An electron in a layer with image forces and a magnetic field: hypervirial bounds

In effective atomic units, H = −½ d²/dz² − 0.25/z + 8(z − 0.5)² acts in the 1D continuum region 0 < z < 1, with ψ = 0 on both walls. The 1/z term is the attraction to an image charge. A magnetic field B = 4 lies in the plane of the walls, and the momentum along them centres its parabola at z = 0.5. Use moments of the density to locate E, the lowest level, and its force on the wall at z = R = 1, meaning −∂E/∂R at fixed potential.

Bounds, including intermediate ones, are rounded outwards (lower ones down, upper ones up), and the e at which the search starts is rounded down. Gaps come from the printed numbers.

With z = x and e = 2E, u = ψ obeys −u″ + Qu = eu, where Q = −(1/2)/x + 4 − 16x + 16x². Let ∫u² dx = 1 and w = u′(1)². For g(0) = 0, the commutator with g∂ + ∂g gives ⟨Dg⟩ = g(1)w, where Dg = ½g‴ + 2(e − Q)g′ − Q′g. So
  g = x: w = 2e + ½⟨1/x⟩ − 8 + 48⟨x⟩ − 64⟨x²⟩
  g = x²: w = 4e⟨x⟩ + 3/2 − 16⟨x⟩ + 80⟨x²⟩ − 96⟨x³⟩
  g = x³: w = 6e⟨x²⟩ + 3 + (5/2)⟨x⟩ − 24⟨x²⟩ + 112⟨x³⟩ − 128⟨x⁴⟩
  g = x⁴: w = 8e⟨x³⟩ + 12⟨x⟩ + (7/2)⟨x²⟩ − 32⟨x³⟩ + 144⟨x⁴⟩ − 160⟨x⁵⟩
  g = x⁵: w = 10e⟨x⁴⟩ + 30⟨x²⟩ + (9/2)⟨x³⟩ − 40⟨x⁴⟩ + 176⟨x⁵⟩ − 192⟨x⁶⟩
  g = x⁶: w = 12e⟨x⁵⟩ + 60⟨x³⟩ + (11/2)⟨x⁴⟩ − 48⟨x⁵⟩ + 208⟨x⁶⟩ − 224⟨x⁷⟩
  g = x⁷: w = 14e⟨x⁶⟩ + 105⟨x⁴⟩ + (13/2)⟨x⁵⟩ − 56⟨x⁶⟩ + 240⟨x⁷⟩ − 256⟨x⁸⟩
If Dg > 0 inside and g(1) ≤ 0, the two sides have opposite signs, so no level has that e. Dg is linear in e, so checking two energies excludes all between. The windows below are placed knowing the levels, from local-energy bounds.

The terms 2 − 8z + 8z² are at least 0. Removing the wall at z = 1 lowers every level, to the Coulomb level n = 1, so E ≥ −0.25²/(2·1²) = −0.03125. The search therefore starts at e = −1.

g = 3x − 7x² + 4x³ has g(1) = 0 and
  x·Dg = e(6x − 28x² + 24x³) + 3/2 − (45/2)x + 266x² − 848x³ + 1120x⁴ − 512x⁵.
At e = −1 that is 3/2 − (57/2)x + 294x² − 872x³ + 1120x⁴ − 512x⁵, which stays above 0.66 on 0 < x < 1, coming closest near x = 0.07.
At e = 4 that is 3/2 + (3/2)x + 154x² − 752x³ + 1120x⁴ − 512x⁵, which stays above 0.51 on 0 < x < 1, coming closest near x = 0.55.
This excludes −1 ≤ e ≤ 4.

g = x − 4x² + 4x³ − x⁴ has g(1) = 0 and
  x·Dg = e(2x − 16x² + 24x³ − 8x⁴) + 1/2 − 2x + 110x² − (967/2)x³ + 864x⁴ − 656x⁵ + 160x⁶.
At e = 4 that is 1/2 + 6x + 46x² − (775/2)x³ + 832x⁴ − 656x⁵ + 160x⁶, which stays above 0.49 on 0 < x < 1, coming closest near x = 0.
At e = 5 that is 1/2 + 8x + 30x² − (727/2)x³ + 824x⁴ − 656x⁵ + 160x⁶, which stays above 0.034 on 0 < x < 1, coming closest near x = 0.48.
This excludes 4 ≤ e ≤ 5.

g = 4x − 3x² − 16x³ + 19x⁴ − 2x⁵ − 2x⁶ has g(1) = 0 and
  x·Dg = e(8x − 12x² − 96x³ + 152x⁴ − 20x⁵ − 24x⁶) + 2 − (169/2)x + 428x² − (211/2)x³ − 2241x⁴ + 4853x⁵ − 3296x⁶ − 32x⁷ + 448x⁸.
At e = 5 that is 2 − (89/2)x + 368x² − (1171/2)x³ − 1481x⁴ + 4753x⁵ − 3416x⁶ − 32x⁷ + 448x⁸, which stays above 0.44 on 0 < x < 1, coming closest near x = 0.08.
At e = 6 that is 2 − (73/2)x + 356x² − (1363/2)x³ − 1329x⁴ + 4733x⁵ − 3440x⁶ − 32x⁷ + 448x⁸, which stays above 0.14 on 0 < x < 1, coming closest near x = 0.49.
This excludes 5 ≤ e ≤ 6.

g = x − 40x² + 65x³ + 254x⁴ − 740x⁵ + 652x⁶ − 192x⁷ has g(1) = 0 and
  x·Dg = e(2x − 160x² + 390x³ + 2032x⁴ − 7400x⁵ + 7824x⁶ − 2688x⁷) + 1/2 + 127x + (7797/2)x² − 26135x³ + 38782x⁴ + 41282x⁵ − 203424x⁶ + 288448x⁷ − 192128x⁸ + 49152x⁹.
At e = 14 that is 1/2 + 155x + (3317/2)x² − 20675x³ + 67230x⁴ − 62318x⁵ − 93888x⁶ + 250816x⁷ − 192128x⁸ + 49152x⁹, which stays above 0.46 on 0 < x < 1, coming closest near x = 0.56.
At e = 24 that is 1/2 + 175x + (117/2)x² − 16775x³ + 87550x⁴ − 136318x⁵ − 15648x⁶ + 223936x⁷ − 192128x⁸ + 49152x⁹, which stays above 0.49 on 0 < x < 1, coming closest near x = 0.
This excludes 14 ≤ e ≤ 24.

Local-energy bounds show that the lowest level is the only one between e = 6 and 14, with the next Δ ≈ 29.9 higher. For each degree of g, linear programs extend chains of excluded windows inwards from those two values until the steps become small, each aimed part of the way to the known level and checked exactly. On what is left, any g with g(1) = 1 puts w between the extremes of Dg.
degree | new windows | e ≥ | e ≤ | gap/Δ | w ≥ | w ≤ | seconds
4 | 0 | 6.0 | 14.0 | 0.27 | 12 | 31 | 0.06
6 | 2 | 7.0 | 14.0 | 0.23 | 14 | 28 | 0.1
8 | 12 | 8.8 | 11.0 | 0.074 | 17.1 | 22.1 | 0.3
10 | 23 | 9.14 | 9.57 | 0.014 | 17.5 | 18.7 | 0.6
12 | 9 | 9.15 | 9.44 | 0.0097 | 17.57 | 18.32 | 0.4
14 | 6 | 9.15 | 9.42 | 0.0090 | 17.58 | 18.28 | 0.4
16 | 4 | 9.15 | 9.41 | 0.0087 | 17.58 | 18.25 | 0.4
The best of these give 4.57 ≤ E ≤ 4.71, and the force w/(2R³) = w/2 lies between 8.79 and 9.13.

The eigenfunction has e ≈ 9.16, ⟨1/x⟩ ≈ 2.481, ⟨x⟩ ≈ 0.4930 and ⟨x²⟩ ≈ 0.2755 (uncertified), so the first relation reads w ≈ 18.32 + 1.24 − 8.00 + 23.66 − 17.63 ≈ 17.6.